⁶¹Cu in the p3/2–f5/2–p1/2 shell model with a Gaussian force, spin 1/2

⁶¹Cu is modelled as one proton and four neutrons outside an inert ⁵⁶Ni core, in the finite basis of the orbits 1p3/2, 0f5/2 and 1p1/2 at ε = 0, 0.8 and 1.1 MeV. They interact only through the force v exp(−r₁₂²/(0.6 b)²), for oscillator orbitals of length b, with v = −60, −60, 12 and 12 MeV in triplet-even, singlet-even, triplet-odd and singlet-odd states. Bound E, the lowest of the 90 levels with spin I = 1/2.

Bounds are rounded outwards (lower ones down, upper ones up). Gaps come from the printed numbers.

Diagonal elements of the interaction V, in MeV:
p3/2–p3/2, J = 0…3: −1.27, −0.75, −0.29, −1.03
p3/2–f5/2, J = 1…4: −1.26, −0.53, −0.32, −0.54 (T = 0) and 0.11, −0.06, 0.01, −0.42 (T = 1)
p3/2–p1/2, J = 1, 2: −1.33, −1.03 (T = 0) and 0.08, −0.66 (T = 1)
f5/2–f5/2, J = 0…5: −1.21, −0.72, −0.30, −0.49, −0.13, −0.99
f5/2–p1/2, J = 2, 3: −0.28, −0.79 (T = 0) and −0.38, 0.04 (T = 1)
p1/2–p1/2, J = 0, 1: −0.59, −0.82
Between J = 0 pairs in p3/2, f5/2, p1/2, V ≈ [−1.27, −0.58, −0.96; −0.58, −1.21, −0.38; −0.96, −0.38, −0.59].

Average over all determinants of protons (p3/2)¹, neutrons (p3/2)⁴. Pair counts times means of the unrounded V, isospin 0 then 1, are 2.5·(−0.948) + 7.5·(−0.452) for p3/2–p3/2. With Σε = 0, this centroid, taken without regard to spin, is −5.76.

H is the sum over 10 pairs of V + (ε₁ + ε₂)/4, whose lowest eigenvalues, with their (J, T), are at least −2.153 (0, 1), −1.879 (1, 0), −1.396 (1, 0) and −1.046 (3, 0). So E ≥ 10·(−2.153) ≥ −21.53. By Sasaki's bound one pair state holds at most (5 − 1)/2 = 2 pairs, so filling the multiplets gives E ≥ 6·(−2.153) + 4·(−1.879) ≥ −20.44.

Minimizing ⟨H⟩ over two-body density matrices that obey necessary conditions gives a lower bound. Coupled to good angular momentum, the matrix has 63 entries, with ⟨I²⟩ = 3/4 and ⟨T²⟩ ≥ 15/4. D, Q and G require ⟨O†O⟩ ≥ 0 for O = aa, a†a† and a†a, and T1 and T2 require ⟨O†O + OO†⟩ ≥ 0 for a†a†a† and a†a†a, in blocks labelled by the rank and isospin of O. Where a row's optimum clearly violates a block not yet imposed, one is named. The last row gives up isospin averaging, to fix exactly Z = 1 valence proton.
conditions | blocks, largest size | E ≥ | gap | violated eigenvalue | time
D | 10, 5 | −17.44 | 474% | G(1, 0): −0.88 | 20 ms
DQ | 20, 5 | −17.44 | 474% | G(1, 0): −0.88 | 30 ms
DG | 22, 8 | −9.04 | 119% | T2(3/2, 1/2): −0.077 | 50 ms
DQG | 32, 8 | −9.04 | 119% | T2(3/2, 1/2): −0.077 | 50 ms
+T1 | 45, 22 | −9.04 | 119% | T2(3/2, 1/2): −0.073 | 0.1 s
+T2 | 60, 66 | −8.59 | 100% | – | 0.5 s
+sharp Z | 64, 130 | −7.17 | 41% | – | 16 s
From above, diagonalization (822 states, 60 ms) gives −6.21. So −7.17 ≤ E ≤ −6.21 MeV, with the lower bound from the +sharp Z row, whose own certificate isn't printed. Gaps to that upper bound are shares of 2.37 MeV, the depth of V's lowest eigenvalue.

In the trial state, the DQG certificate's squares make up its gap of 2.83 MeV (G 56%, D 44%). Of its 12 G blocks, these matter most. Listed, from unrounded values, are the lowest eigenvalue at the DQ optimum, the MeV lost if the block is dropped, its squares' value in the trial state, and the main transitions in its leading square.
block | eigenvalue | loss | value | transitions
(1, 0) | −0.88 | 3.3 | 1.23 | 40% p1/2→p3/2, 26% p3/2→p3/2, 12% f5/2→f5/2
(2, 0) | −0.79 | 0.29 | 0.24 | 60% f5/2→p3/2, 23% f5/2→p1/2, 11% p1/2→f5/2
(3, 0) | −0.88 | 0.24 | 0.12 | 84% f5/2→f5/2, 11% f5/2→p1/2

The orbits' occupations (uncertified), and the number of pairs in the fullest J = 0 isotriplet:
optimum | p3/2 | f5/2 | p1/2 | pairs
DQ | 2.35 | 1.70 | 0.95 | 7.54
DQG | 3.81 | 0.56 | 0.63 | 1.93
+T1 | 3.69 | 0.66 | 0.66 | 1.93
+T2 | 3.63 | 0.60 | 0.77 | 1.82
diagonalization | 3.24 | 0.43 | 1.32 | 1.21

With ⟨H⟩ ≤ −6.21 added, the last rung proves that the lowest state has, on average, 2.32 to 4.55 nucleons in p3/2, 0.00 to 1.99 in f5/2 and 0.02 to 1.93 in p1/2. So p3/2 holds at least 0.45 fewer than the 5 of simple filling.